Bounding an observable with 2-RDM conditions: 8 electrons in 6 orbitals of sulfur trioxide with its S–O4 bond stretched to 2.40 Å

Sulfur trioxide (O₃S, SMILES O=S(=O)=O, with its heavy atoms numbered from the left), with its S–O4 bond stretched from 1.42 to 2.40 Å. Bond lengths in Å: O1–S, S–O3 1.42. We keep 8 electrons in 6 localized RHF/6-31G orbitals, and freeze the other 32. Filled in the mean field: 1 = σ(O1–S), 2 = sp(O3), 3 = π(O1–S), 4 = π(S–O3). Empty: 5 = π*(O1–S–O3), 6 = σ*(O1–S).

H = Σ h_pq E_pq + ½ Σ (pq|rs)(E_pq E_rs − δ_qr E_ps), where E_pq = a_p†a_q + b_p†b_q, and a and b annihilate up and down electrons. Our bounds are for this finite model, defined by these rounded integrals, with h_pq = h_qp, (pq|rs) = (qp|rs) = (rs|pq) and all others zero. Repulsion integrals under 3 were replaced by their mean field. All energies are in millihartree.
h11 = −4281, h22 = −3895, h33 = −3285, h44 = −3464, h55 = −3044, h66 = −2890, h12 = 23, h16 = −175, h26 = −4, h34 = 5, h35 = −88, h45 = −236
(11|11) = 801, (11|22) = 242, (11|33) = 587, (11|44) = 303, (11|55) = 442, (11|66) = 614, (22|22) = 856, (22|33) = 222, (22|44) = 610, (22|55) = 393, (22|66) = 289, (33|33) = 579, (33|44) = 274, (33|55) = 417, (33|66) = 493, (44|44) = 579, (44|55) = 417, (44|66) = 331, (55|55) = 433, (55|66) = 421, (66|66) = 531
(13|13) = 59, (14|14) = 4, (15|15) = 15, (16|16) = 147, (23|23) = 3, (24|24) = 88, (25|25) = 40, (26|26) = 14, (34|34) = 21, (35|35) = 125, (36|36) = 24, (45|45) = 125, (46|46) = 8, (56|56) = 23
(11|16) = 119, (11|26) = 21, (11|35) = 98, (11|45) = −78, (22|12) = 6, (22|16) = −35, (22|26) = −35, (22|34) = −42, (22|35) = −69, (22|45) = 208, (33|16) = 109, (33|26) = 14, (33|34) = −16, (33|35) = 135, (33|45) = −70, (44|16) = −42, (44|26) = −13, (44|34) = −16, (44|35) = −70, (44|45) = 135, (55|16) = 9, (55|35) = 3, (55|45) = 3, (66|16) = 72, (66|26) = 11, (66|34) = 4, (66|35) = 57, (66|45) = −50
(12|16) = 7, (12|35) = 4, (13|14) = 4, (13|15) = 9, (13|25) = 5, (13|36) = 10, (13|46) = −12, (13|56) = 31, (14|15) = −6, (14|36) = −7, (14|46) = −4, (14|56) = 5, (15|36) = 18, (15|46) = 3, (16|26) = 4, (16|34) = −31, (16|35) = 104, (16|45) = −6, (23|24) = −16, (23|25) = −11, (24|25) = 57, (25|46) = −3, (26|35) = 7, (26|45) = −13, (34|35) = −33, (34|45) = −33, (35|45) = −21, (36|46) = 3, (46|56) = −9

We want two-sided bounds on A = S5·S6, the spin correlation of π*(O1–S–O3) and σ*(O1–S), in the lowest singlet. Which conditions matter for it? The variational 2-RDM (two-electron reduced density matrix) lower bound, or bootstrap, is a semidefinite program. Its unknowns are the one- and two-body moments (expectation values), and it minimizes ⟨H⟩ under conditions that the true state meets. The moments that it finds, the minimizer, need not be those of any state. They can be taken real, and averaged over spin rotations and the changes of orbitals' signs that leave H unchanged. We start with the sum rules ⟨N⟩ = 8, ⟨E_pq N⟩ = 8⟨E_pq⟩ and ⟨S²⟩ = 0, and with ⟨O†O⟩ ≥ 0 for every O that removes two electrons (the P condition), adds two (Q) or moves one (G). To bound A, we minimize ⟨A⟩ or ⟨−A⟩ instead, with the ceiling ⟨H⟩ ≤ −18503.54, which is just above the energy of the trial state. At each step we try further conditions, going on to larger ones, up to a limit, if none gains much. We shortlist them by their results, and from that list keep the cheapest that narrows the range at least half as much as the best. Tables also give the gain in the energy bound.

For orbital 1, say, α1 = a1†a1, β1 = b1†b1, α1′ = 1 − α1, n1 = E11, m1 = 2 − n1, S1 is its spin, and z1, s1 and d1 project on zero, single and double occupation. A configuration lists the number of electrons in each orbital. We compare with a trial state, here the lowest singlet eigenvector, at −18503.548. Its main configurations, with their weights rounded down, are 222200 91.9%, 222020 2.3%, 220220 2.1%, 221120 1.3%, 121211 0.81%, 221210 0.51%. Numbers are computed in floating point unless they are called proved. Proved bounds are rounded outwards. Unproved energies and gains can be off by 1 in their last digit, as we round them so that they add up. Working uses the printed numbers, an expectation value given without working uses the unrounded moments, and a 0 may be a small number rounded.

The trial state has ⟨A⟩ = −0.00229. Adding λA to H, made Hermitian, would change its energy by λ⟨A⟩ − ½χλ² to second order, with χ = 0.00373 per hartree. So actual states with a small extra energy g can shift ⟨A⟩ by about √(2χg). P, Q and G bound the energy by −18505.548, which is g = 2.008 below the ceiling, and that suggests a range of ±0.00387. Diagonalizing H + λA for all λ shows that actual singlet states within that g shift it by −0.00477 and +0.00315 at most.

Step 1. The range is −0.01108 to 0.00173, a width of 0.01281. We always look at the end that is further from the trial state's value. Here that is the lower end, the minimizer of ⟨A⟩. We show a few of the moments, rounded, in units of 10⁻⁴. We mostly pick ones that differ a lot from the trial state's, or that A or a test below depends on.
moment | meaning | trial state | minimizer
n6 | electrons in σ*(O1–S) | 159 | 261
z1 | σ(O1–S) empty | 28 | 43
m1n6 | holes in σ(O1–S) times electrons in σ*(O1–S) | 205 | 314
n5n6 | electrons in π*(O1–S–O3) times electrons in σ*(O1–S) | 116 | 291
S1·S3 | spin correlation of σ(O1–S) and π(O1–S) | −23 | −66
S5·S6 | spin correlation of π*(O1–S–O3) and σ*(O1–S) | −23 | −111
E51E63 | electrons from σ(O1–S) to π*(O1–S–O3) and from π(O1–S) to σ*(O1–S) | 401 | −67
Against the trial state, the minimizer changes the terms of H that move no electrons by +13.14. Among the others, it saves most on moving two electrons from σ(O1–S) and π(O1–S) to π*(O1–S–O3) and σ*(O1–S) (−4.54), then a pair from σ(O1–S) to σ*(O1–S) (−3.59), then a pair from π(O1–S) to π*(O1–S–O3) (−2.26).

To find the numbered tests, we scan thousands of simple inequalities at the minimizer, and pick a few that it breaks, favouring short ones with a large estimated gain.

(1) X = n6 − m1, the electrons in σ(O1–S) and σ*(O1–S) less 2, takes integer values, so X² ≥ X.
⟨X⟩ = ⟨n6 − m1⟩ = 261 − 202 = 59
⟨X²⟩ = ⟨m1 + n6 + 2 z1 + 2 d6 − 2 m1n6⟩ = 202 + 261 + 2(43) + 2(50) − 2(314) = 21
⟨½X(X − 1)⟩ = ½(21) − ½(59) = −19, which is impossible. The trial state gives 4.3.

(2) The spin of σ(O1–S) can't pair fully with π(O1–S) and σ*(O1–S) at once. They have spin j ≤ 1, and its product with a spin ½ is at least −(j + 1)/2. So S1·(S3 + S6) ≥ −s1.
⟨s1 + S1·S3 + S1·S6⟩ = 116 + (−66) + (−65) = −15, which is impossible. The trial state gives 6.8.

(3) An odd number of electrons in σ(O1–S), π*(O1–S–O3) and σ*(O1–S) leaves a net spin. With Y = m1 + n5 − n6 − 1 and T = S1 + S5 + S6, Y + 2Tz is odd, so its square is at least 1, and averaging over rotations gives 3Y² + 4T² ≥ 3.
⟨Y²⟩ = ⟨1 − m1 − n5 + 3 n6 + 2 z1 + 2 d5 + 2 d6 + 2 m1n5 − 2 m1n6 − 2 n5n6⟩ = 10000 − 202 − 1471 + 3(261) + 2(43) + 2(605) + 2(50) + 2(167) − 2(314) − 2(291) = 9630
⟨T²⟩ = ⟨¾ s1 + ¾ s5 + ¾ s6 + 2 S1·S5 + 2 S1·S6 + 2 S5·S6⟩ = ¾(116) + ¾(262) + ¾(162) + 2(38) + 2(−65) + 2(−111) = 129
⟨3Y² + 4T² − 3⟩ = 3(9630) + 4(129) − 30000 = −594, which is impossible. The trial state gives 108.

Erdahl's T1 condition is ⟨O†O + OO†⟩ ≥ 0 for any sum O of products of three annihilators. The three-body terms cancel. T2 is like T1, but for products of a creator followed by two annihilators. Braces limit O to some orbitals. Three sets in braces give the orbitals for each of O's three factors. Doublet or quartet limits O to that spin. The Brillouin conditions are ⟨[H, E_pq]⟩ = 0, which holds in any eigenstate. The stability condition is ⟨[O†, [H, O]]⟩ ≥ 0 for every combination O of the E_pq, which keeps N and S and so can't lower the energy.
A condition's cost is its number of Lagrange multipliers: one for an equation or inequality, and r(r + 1)/2 for each spin block with r rows, which makes 2034 for P, Q and G.
To search for good orbitals for a type of condition, we estimate the gains of many choices for the end that we look at, solve with up to three of the most promising, and list the best for that end. Other candidates may just take the orbitals of a numbered test. In all we solve with 14 conditions, and list 10.
condition | cost | energy gain | least ⟨A⟩ | greatest ⟨A⟩ | width
(2) alone | 1 | 0.017 | −0.01074 | 0.00173 | 0.01247
(3) alone | 1 | 0.079 | −0.00932 | 0.00173 | 0.01105
Brillouin conditions | 15 | 0.000 | −0.01108 | 0.00173 | 0.01281
(1) for every choice of orbitals | 15 | 0.000 | −0.01054 | 0.00173 | 0.01227
T1 on {1,3}{3,6}{3,6} | 22 | 0.099 | −0.01015 | 0.00173 | 0.01188
(3) for every choice of orbitals | 60 | 0.079 | −0.00932 | 0.00173 | 0.01105
T2 on {3,4,5}†{1,6}{1,6} | 84 | 0.233 | −0.00884 | 0.00139 | 0.01023
T1 on {2,3,4,5} | 220 | 0.166 | −0.00915 | 0.00170 | 0.01085
doublet T2 on {3,4,5}†{1,6}{1,4,6} | 300 | 0.294 | −0.00872 | 0.00136 | 0.01008
stability condition | 666 | 0.000 | −0.01108 | 0.00173 | 0.01281
The Brillouin conditions close 0% of the energy gap, and 0% of the range. We keep (3) alone.

Step 2. We look at the lower end, the minimizer of ⟨A⟩. The unit is now 10⁻⁵.
moment | meaning | trial state | minimizer
n6 | electrons in σ*(O1–S) | 1594 | 2575
z1 | σ(O1–S) empty | 284 | 413
S1·S5 | spin correlation of σ(O1–S) and π*(O1–S–O3) | 160 | 416
S5·S6 | spin correlation of π*(O1–S–O3) and σ*(O1–S) | −229 | −932
E61² | a pair from σ(O1–S) to σ*(O1–S) | −10478 | −12680

(4) W = S1·S6 − 3 S1·S5 vanishes unless σ(O1–S) has an unpaired electron. If only orbital 6 has one too, W ≥ −¾, and if only 5 has, W ≥ −¾. If both have, W is −½ in the quartet and ½ ± ½√13 in the doublets. So, rounding down, W ≥ −(11/8) s1.
⟨(11/8) s1 + S1·S6 − 3 S1·S5⟩ = (11/8)(1083) + (−654) − 3(416) ≈ −413, which is impossible. The trial state gives 163.

(5) This tests the spins and occupations of σ(O1–S), π*(O1–S–O3) and σ*(O1–S) with the T2 operators u = b6†a5a6, v = b1†a1a5 and w = b2†a2a5, writing (u,v) for ⟨u†v + vu†⟩.
(u,u) = ⟨α5α6β6′ + α5′α6′β6⟩ = ⟨½ n6 − d6 + ⅔ S5·S6⟩ = ½(2575) − 543 + ⅔(−932) ≈ 123
(v,v) = ⟨α1β1′α5 + α1′β1α5′⟩ = ⟨½ m1 − z1 + ⅔ S1·S5⟩ = ½(1910) − 413 + ⅔(416) ≈ 819
(w,w) = ⟨α2β2′α5 + α2′β2α5′⟩ = ⟨½ m2 − z2 + ⅔ S2·S5⟩ = ½(140) − 40 + ⅔(8) ≈ 35
(u,v) = ⟨a1†b6†b1a6⟩ = ⟨−⅔ S1·S6⟩ = −⅔(−654) = 436
(u,w) = ⟨a2†b6†b2a6⟩ = ⟨−⅔ S2·S6⟩ = −⅔(−43) ≈ 28.7
(v,w) = ⟨−a1†b2†b1a2⟩ = ⟨⅔ S1·S2⟩ = ⅔(16) ≈ 10.7
For O = 2u − v − w, (O,O) = 4(123) + 819 + 35 − 4(436) − 4(28.7) + 2(10.7) ≈ −491, which is impossible. The trial state gives 153.

We solve with 15 conditions, and list 9.
condition | cost | energy gain | least ⟨A⟩ | greatest ⟨A⟩ | width
(4) alone | 1 | 0.090 | −0.00869 | 0.00173 | 0.01042
(5) with any coefficients | 6 | 0.111 | −0.00889 | 0.00173 | 0.01062
Brillouin conditions | 15 | 0.001 | −0.00930 | 0.00173 | 0.01103
T1 on {3,4,5} | 37 | 0.048 | −0.00897 | 0.00171 | 0.01068
quartet T2 on {3,4,5} | 45 | 0.131 | −0.00879 | 0.00164 | 0.01043
(4) for every choice of orbitals | 120 | 0.099 | −0.00869 | 0.00169 | 0.01038
T2 on {1,3,4,5}†{6}{1,5} | 172 | 0.221 | −0.00786 | 0.00169 | 0.00955
T1 on {4}{3,5,6}{1,3,4,5} | 174 | 0.048 | −0.00881 | 0.00136 | 0.01017
T2 on {1,2,6}†{5}{1,2,6} | 216 | 0.193 | −0.00857 | 0.00139 | 0.00996
We keep T2 on {1,3,4,5}†{6}{1,5}.

Step 3. We look at the lower end, the minimizer of ⟨A⟩. The unit is now 10⁻⁴.
moment | meaning | trial state | minimizer
n6 | electrons in σ*(O1–S) | 159 | 245
m1n6 | holes in σ(O1–S) times electrons in σ*(O1–S) | 205 | 273
S2·S6 | spin correlation of sp(O3) and σ*(O1–S) | −3 | −6
S5·S6 | spin correlation of π*(O1–S–O3) and σ*(O1–S) | −23 | −79
E51E63 | electrons from σ(O1–S) to π*(O1–S–O3) and from π(O1–S) to σ*(O1–S) | 401 | −1

(6) The spin of σ*(O1–S) can couple to sp(O3) only while that holds one electron, and S2·S6 is −¾ in a singlet and ¼ in a triplet. So S2·S6 ≥ −¾ s2.
⟨¾ s2 + S2·S6⟩ = ¾(6.6) + (−5.8) = −0.85, which is impossible. The trial state gives 0.16.

(7) This tests the amplitude for moving a pair from π(O1–S) to σ*(O1–S) with the T1 operators u = a1a6b6, v = a1a3b3 and w = a1a5b5.
(u,u) = ⟨α1α6β6 + α1′α6′β6′⟩ = ⟨½ m1 + d6 − ½ m1n6⟩ = ½(184) + 53 − ½(273) = 8.5
(v,v) = ⟨α1α3β3 + α1′α3′β3′⟩ = ⟨1 − ½ m1 − m3 + z3 + ½ m1m3⟩ = 10000 − ½(184) − 815 + 257 + ½(128) = 9414
(w,w) = ⟨α1α5β5 + α1′α5′β5′⟩ = ⟨½ m1 + d5 − ½ m1n5⟩ = ½(184) + 595 − ½(153) = 610.5
(u,v) = ⟨a6†b6†b3a3⟩ = ⟨½ E63²⟩ = ½(−726) = −363
(u,w) = ⟨a6†b6†b5a5⟩ = ⟨½ E65²⟩ = ½(90) = 45
(v,w) = ⟨a5†b5†b3a3⟩ = ⟨½ E53²⟩ = ½(−2946) = −1473
For O = 20u + v + w, (O,O) = 400(8.5) + 9414 + 610.5 + 40(−363) + 40(45) + 2(−1473) = −2241.5, which is impossible. The trial state gives 2953.

T2′ extends T2 by letting each of its two squares add its own single annihilators, on any of the same orbitals, to O. We can ask that a few orbitals have a positive reduced density matrix, with only the electron numbers and spins that the other orbitals can complete. Its higher moments are new unknowns, shared with any other condition on those orbitals.
We solve with 15 conditions, and list 9.
condition | cost | energy gain | least ⟨A⟩ | greatest ⟨A⟩ | width
(6) alone | 1 | 0.010 | −0.00786 | 0.00169 | 0.00955
(7) with any coefficients | 6 | 0.000 | −0.00778 | 0.00169 | 0.00947
Brillouin conditions | 15 | 0.001 | −0.00783 | 0.00169 | 0.00952
T1 on {1}{3,5,6}{3,5,6} | 51 | 0.009 | −0.00773 | 0.00169 | 0.00942
T2′ on {2,6} | 81 | 0.010 | −0.00786 | 0.00169 | 0.00955
quartet T2 on {1,3,5,6} | 300 | 0.270 | −0.00691 | 0.00104 | 0.00795
density matrices of {1,3,6}, {1,5,6}, {3,4,5} and {3,4,6} | 364 | 0.512 | −0.00612 | 0.00108 | 0.00720
T2 on {1,3,5,6}†{1,6}{1,3,6} | 606 | 0.212 | −0.00725 | 0.00115 | 0.00840
stability condition | 666 | 0.000 | −0.00786 | 0.00169 | 0.00955
We keep quartet T2 on {1,3,5,6}.

Step 4. We look at the lower end, the minimizer of ⟨A⟩.
moment | meaning | trial state | minimizer
n6 | electrons in σ*(O1–S) | 159 | 237
S1·S3 | spin correlation of σ(O1–S) and π(O1–S) | −23 | −51
S5·S6 | spin correlation of π*(O1–S–O3) and σ*(O1–S) | −23 | −69
E61² | a pair from σ(O1–S) to σ*(O1–S) | −1048 | −1138
E51E63 | electrons from σ(O1–S) to π*(O1–S–O3) and from π(O1–S) to σ*(O1–S) | 401 | 68

A triangle inequality says that the probabilities of an occupation pattern on three spin orbitals and of its opposite have a nonnegative sum.
We solve with 13 conditions, and list 7.
condition | cost | energy gain | least ⟨A⟩ | greatest ⟨A⟩ | width
Brillouin conditions | 15 | 0.008 | −0.00684 | 0.00102 | 0.00786
T2′ on {2,6} | 81 | 0.007 | −0.00690 | 0.00103 | 0.00793
all triangle inequalities | 440 | 0.007 | −0.00690 | 0.00103 | 0.00793
density matrix of {1,3,5,6} | 507 | 0.748 | −0.00521 | −0.00038 | 0.00483
stability condition | 666 | 0.000 | −0.00691 | 0.00104 | 0.00795
T1 on {2,3,4,5,6} | 875 | 0.100 | −0.00622 | 0.00104 | 0.00726
T1 on {1,4}{1,2,3,5,6}{2,3,4,5,6} | 1411 | 0.188 | −0.00610 | 0.00070 | 0.00680
We keep the density matrix of {1,3,5,6}.

Step 5. We look at the lower end, the minimizer of ⟨A⟩. The unit is now 10⁻⁵.
moment | meaning | trial state | minimizer
z2 | sp(O3) empty | 23 | 34
S1·S3 | spin correlation of σ(O1–S) and π(O1–S) | −229 | −439
S2·S6 | spin correlation of sp(O3) and σ*(O1–S) | −25 | −54
S5·S6 | spin correlation of π*(O1–S–O3) and σ*(O1–S) | −229 | −521
E51E63 | electrons from σ(O1–S) to π*(O1–S–O3) and from π(O1–S) to σ*(O1–S) | 4011 | 1554

(8) W = 5 S2·S6 − 3 S2·S5 vanishes unless sp(O3) has an unpaired electron. If only orbital 6 has one too, W ≥ −15/4, and if only 5 has, W ≥ −¾. If both have, W is ½ in the quartet and −4 or 3 in the doublets. So W ≥ −4 s2.
⟨4 s2 + 5 S2·S6 − 3 S2·S5⟩ = 4(58) + 5(−54) − 3(6) = −56, which is impossible. The trial state gives 7.6.

We solve with 17 conditions, and list 10. From a long list like this one we also drop some at random, but never the best of all for that end.
condition | cost | energy gain | least ⟨A⟩ | greatest ⟨A⟩ | width
Brillouin conditions | 15 | 0.009 | −0.00517 | −0.00039 | 0.00478
density matrix of {2,5,6} | 91 | 0.062 | −0.00503 | −0.00045 | 0.00458
(8) for every choice of orbitals | 120 | 0.030 | −0.00516 | −0.00040 | 0.00476
all triangle inequalities | 440 | 0.027 | −0.00516 | −0.00040 | 0.00476
T2 on {4,5}†{1,2,6}{3,4,5} | 837 | 0.140 | −0.00477 | −0.00052 | 0.00425
density matrices of {1,3,4,5} and {3,4,5,6} | 1014 | 0.272 | −0.00430 | −0.00070 | 0.00360
quartet T2 on {3,4,5,6}†{1,3,4,5,6}{2,3,4,5,6} | 1830 | 0.221 | −0.00458 | −0.00065 | 0.00393
quartet T2 on {1,2,3,4,5}†{1,3,4,5,6}{2,3,4,5,6} | 2850 | 0.290 | −0.00434 | −0.00074 | 0.00360
T2′ on {3,4,5,6} | 2928 | 0.110 | −0.00488 | −0.00047 | 0.00441
T2′ on {1,2,3,4,5,6}†{1,3,4,5}{3,4,5,6} | 13155 | 0.370 | −0.00404 | −0.00089 | 0.00315
We keep the density matrices of {1,3,4,5} and {3,4,5,6}.

Step 6. We look at the lower end, the minimizer of ⟨A⟩. The unit is now 10⁻⁴.
moment | meaning | trial state | minimizer
n6 | electrons in σ*(O1–S) | 159 | 184
S1·S3 | spin correlation of σ(O1–S) and π(O1–S) | −23 | −42
S5·S6 | spin correlation of π*(O1–S–O3) and σ*(O1–S) | −23 | −43
E61² | a pair from σ(O1–S) to σ*(O1–S) | −1048 | −1071
E51E63 | electrons from σ(O1–S) to π*(O1–S–O3) and from π(O1–S) to σ*(O1–S) | 401 | 170

We solve with 12 conditions, and list 8.
condition | cost | energy gain | least ⟨A⟩ | greatest ⟨A⟩ | width
Brillouin conditions | 15 | 0.004 | −0.00429 | −0.00071 | 0.00358
density matrices of {1,2,6}, {2,3,6}, {2,4,6} and {2,5,6} | 364 | 0.057 | −0.00411 | −0.00081 | 0.00330
all triangle inequalities | 440 | 0.003 | −0.00430 | −0.00071 | 0.00359
T2 on {2,4,5,6} | 2380 | 0.010 | −0.00428 | −0.00072 | 0.00356
all of T1 | 2695 | 0.037 | −0.00416 | −0.00076 | 0.00340
quartet T2 on {1,2,3,4,5}†{1,3,4,5,6}{2,3,4,5,6} | 2850 | 0.104 | −0.00400 | −0.00090 | 0.00310
T2′ on {2,4,5,6} | 2928 | 0.036 | −0.00422 | −0.00078 | 0.00344
quartet T2 | 4095 | 0.132 | −0.00388 | −0.00095 | 0.00293
We keep quartet T2 on {1,2,3,4,5}†{1,3,4,5,6}{2,3,4,5,6}.

For comparison, we add whole conditions to P, Q and G in place of ours.
condition | cost | energy gap | width | width with the Brillouin conditions too
all of T1 | 2695 | 1.233 | 0.00708 | 0.00708
all of T2′ | 30201 | 0.061 | 0.00150 | 0.00150

For the conditions that we kept, the Lagrange multipliers write A and −A as constants plus terms with nonnegative expectation values (sum-of-squares certificates, too long to print). Rounding them and the trial state, checking in exact arithmetic and rounding the result outwards proves −0.00401 ≤ ⟨A⟩ ≤ −0.00089.